Ground state of 7 logarithmic charges on the half-line x > 0 beside 1 fixed charge

7 classical unit charges move on the half-line x > 0, with the pair energy −ln|x − x′|. Each also has the energy U(x) = (1/2)x − (3/2) ln|x|, from a uniform field and a charge 3/2 fixed at 0. Find the lowest energy E₀, and how close small clusters come to it from below.

Bounds are rounded outwards (lower ones down, upper ones up). Gaps come from the printed bounds.

With the order fixed, every term is convex, so the energy lies above its tangent plane and a stationary point is that sector's minimum. Following Stieltjes, let y = Π(x − x_i). The force on x_i from the other mobile charges is y″/(2y′), and must equal U′ = 1/2 − (3/2)/x. So xy″ + (−x + 3)y′ vanishes at all 7 zeros of y, and is a multiple of y. The leading power fixes the factor as −7.

The operator acts as x ↦ −x + 3, x² ↦ −2x² + 8x, x³ ↦ −3x³ + 15x², x⁴ ↦ −4x⁴ + 24x³, x⁵ ↦ −5x⁵ + 35x⁴, x⁶ ↦ −6x⁶ + 48x⁵, x⁷ ↦ −7x⁷ + 63x⁶. Matching powers from the top, each coefficient is the one before times −63, −24, −35/3, −6, −3, −4/3, −3/7, so y is proportional to the Laguerre polynomial x⁷ − 63x⁶ + 1512x⁵ − 17640x⁴ + 105840x³ − 317520x² + 423360x − 181440, with zeros at 0.783, 2.132, 4.148, 6.928, 10.641, 15.623, 22.745.

The energy needs only symmetric functions. The discriminant Π(x_i − x_j)² is 2³⁶·3²⁴·5⁷·7¹¹, while |y(0)| = 2⁶·3⁴·5·7 and Σx = 63. So
E₀ = 31.5 − 27 ln 2 − 18 ln 3 − 5 ln 5 − 7 ln 7,
which lies between −28.658556 and −28.658555.

Cluster bounds, for comparison. Averaging over all subsets of m charges, E is 42/(m(m − 1)) times the mean energy of a subset in the weaker field tU, with t = (m − 1)/6. The same equation gives a subset's minimum. The last column is the gap per pair, relative to the unit coupling.
m | t | polynomial | best positions | minimum | factor | lower bound | gap
2 | 1/6 | x² − 18x + 27 | 1.652, 16.348 | −2.01160 | 21 | −42.244 | 65%
3 | 1/3 | x³ − 27x² + 162x − 162 | 1.247, 6.883, 18.87 | −5.12589 | 7 | −35.882 | 34%
4 | 1/2 | x⁴ − 36x³ + 378x² − 1260x + 945 | 1.047, 4.313, 10.275, 20.365 | −9.37795 | 7/2 | −32.823 | 20%
5 | 2/3 | 2x⁵ − 90x⁴ + 1350x³ − 8100x² + 18225x − 10935 | 0.926, 3.169, 6.916, 12.599, 21.39 | −14.73175 | 21/10 | −30.937 | 11%
6 | 5/6 | … | 0.843, 2.534, 5.185, 8.982, 14.305, 22.151 | −21.16394 | 7/5 | −29.630 | 4.6%